Finite-size gap criteria for a qutrit chain with a matrix-product ground state

On an infinite chain with the states |0⟩, |1⟩, |2⟩, Ω has amplitudes ⋯A(s₁)A(s₂)⋯, where
A(0) = [[1,−1], [1,1]]
A(1) = [[1,0], [−1,−1]]
A(2) = [[1,1], [0,1]]
In H = Σhᵢ, each h projects 2 adjacent sites on the kernel of their density matrix in Ω. Bound the bulk gap Δ.

All bounds are rounded outwards (lower ones down, upper ones up). The percentage width comes from the printed bounds, as does the percentage after “at least”, which is rounded down.

The entries of A(s₁)A(s₂) give the 2-site states that occur in Ω:
(1,1): 2|01⟩ + |02⟩ + |10⟩ + |11⟩ + |12⟩ + 2|20⟩ + |22⟩
(1,2): −2|00⟩ + |01⟩ − |10⟩ + |12⟩ − |21⟩ + 2|22⟩
(2,1): 2|00⟩ + |02⟩ − 2|10⟩ − |12⟩ + |20⟩ − |21⟩
(2,2): −|01⟩ + 2|02⟩ + |11⟩ − 2|12⟩ + |20⟩ − |21⟩ + |22⟩
They span 4 of 9 dimensions. Products of length 2 span all 2×2 matrices and 3 sites have exactly 4 zero-energy states. So on any longer stretch those differ only by their end indices, and Ω is the infinite chain's only one. The range of h is the orthogonal complement, spanned by these vectors:
|02⟩ + |11⟩ + |12⟩ − |20⟩ − |21⟩ − |22⟩
|00⟩ − |01⟩ + |10⟩ − |11⟩ + |12⟩ − |21⟩ + |22⟩
|00⟩ − |02⟩ + 2|11⟩ − |20⟩ + |22⟩
|01⟩ + |10⟩ − 2|11⟩ − |12⟩ − |21⟩
|00⟩ + 2|02⟩ + |12⟩ − 2|20⟩ + |21⟩ + |22⟩

H² is H plus anticommutators, and only those of overlapping terms can be negative. Projectors obey {h₁,h₂} ≥ −c(h₁ + h₂), where c² is the largest eigenvalue x < 1 of h₁h₂. Its distinct blocks with such an x above 0:
On the 27 states connected to |000⟩ h₁ and h₂ have ranks 15 and 15; x = 0.438
So c ≤ 0.662: H² ≥ (1 − 2c)H has coefficient −0.324 and fails.

Finite-size criteria. Let εₘ be the least nonzero level of m consecutive terms. Here ε₅ ≥ 0.2716, so for weights wⱼ the translates of (Σwⱼhⱼ)² sum to at least ε₅(Σwⱼ)²H/5, by Cauchy–Schwarz. That sum counts the products of terms n apart with weight qₙ = Σwⱼwⱼ₊ₙ. Compared with q₁H², it lacks only products of commuting terms, which are ≥ 0, and h² = h bounds its excess.
Knabe's flat weights: w = (1, 1, 1, 1, 1), q = (5, 4, 3, 2, 1), so 4H² + H ≥ (5²/5)·0.2716H, and Δ ≥ 0.0895.
Gosset and Mozgunov's j(m + 1 − j): w = (5, 8, 9, 8, 5), q = (259, 224, 154, 80, 25), so 224H² + 35H ≥ (35²/5)·0.2716H, and Δ ≥ 0.140.

The transfer map E(X) = ΣA(s)XA(s)ᵀ is [[3,0,0,2], [0,1,−1,0], [0,−1,1,0], [2,2,2,3]] on X₁₁,X₁₂,X₂₁,X₂₂. From x(x − 1)(x − 2)(x − 5) = 0 its top eigenvalue is λ = 5, with left eigenvector L = [[5,2], [2,5]] and right R = diag(1, 1). The next in modulus is 2, so the correlation length is 1.09.

One site has density matrix [[20,−3,7], [−3,11,−4], [7,−4,19]]/50. A single mode Σₓe^(ikx)(Oₓ − ⟨O⟩)Ω is orthogonal to Ω, so Δ is at most its energy f/S, where f and S are the Fourier sums over all x of ⟨O₀†HOₓ⟩ and of the connected Cₓ = ⟨O₀†Oₓ⟩:
O | ⟨O⟩ | C₀, C₁, C₂ | f | k | S | Δ ≤
|0⟩⟨0| | 2/5 | 6/25, 0, 0 | 0.321 − 0.0436 cos k | 0 | 6/25 | 1.16
|0⟩⟨1| | −3/50 | 541/2500, −19/2500, 1/2500 | 0.21022 − 0.038718 cos k | 0 | 0.20153 | 0.851
|0⟩⟨2| | 7/50 | 901/2500, 261/2500, 81/2500 | 0.267 + 0.00270 cos k | 0 | 0.684 | 0.395
|1⟩⟨0| | −3/50 | 991/2500, −19/2500, 1/2500 | 0.468 − 0.0735 cos k | 0 | 0.382 | 1.04
|1⟩⟨1| | 11/50 | 429/2500, −21/2500, 3/2500 | 0.2435 − 0.03026 cos k | 0 | 789/5000 | 1.36
|1⟩⟨2| | −2/25 | 467/1250, 21/625, 13/625 | 0.451 − 0.0796 cos k | 0 | 919/1875 | 0.758
|2⟩⟨0| | 7/50 | 951/2500, 261/2500, 81/2500 | 0.4737 + 0.08298 cos k | 0 | 0.7042 | 0.791
|2⟩⟨1| | −2/25 | 267/1250, 21/625, 13/625 | 0.2742 + 0.001560 cos k | 0 | 619/1875 | 0.836
|2⟩⟨2| | 19/50 | 589/2500, 19/2500, 27/2500 | 0.334 − 0.00969 cos k | 0 | 0.278 | 1.17
Optimizing a plane wave of one tensor B that replaces the A's on 1, 2, 3, 4, 5 sites (8, 24, 72, 216, 648 parameters, 2 s) gives Δ ≤ 0.255, 0.2385, 0.23775, 0.23770, 0.23769 at k = 0.

The lower bounds from each length follow. A semidefinite program also finds a γ for which H² − γH splits into positive m-term pieces and positive distant products, so Δ ≥ γ.
m | largest matrix | εₘ ≥ | Knabe | Gosset–Mozgunov | unknowns in the program | γ | seconds
2 | 27 | 0.3383 | none | none | 15 | fails (≈ −0.031) | 0.01
3 | 81 | 0.2979 | none | none | 276 | 0.2282 | 0.1
4 | 243 | 0.2812 | 0.0416 | 0.0966 | 3003 | 0.23703 | 8
5 | 729 | 0.2716 | 0.0895 | 0.140 | – | not run | 0.5

So 0.23703 ≤ Δ ≤ 0.23769, a width of 0.28% of the upper bound. The level ε₅ exceeds Δ by at least 14%.

Multiplying A(0) by t and rebuilding h gives these brackets, from γ on 3 terms and B on 4 sites:
t | correlation length | Δ
1/3 | 1.10 | 0.0978 to 0.154
1/2 | 1.18 | 0.173 to 0.216
1 | 1.09 | 0.228 to 0.238
2 | 3.14 | 0 to 0.0180
3 | 6.49 | 0 to 0.00179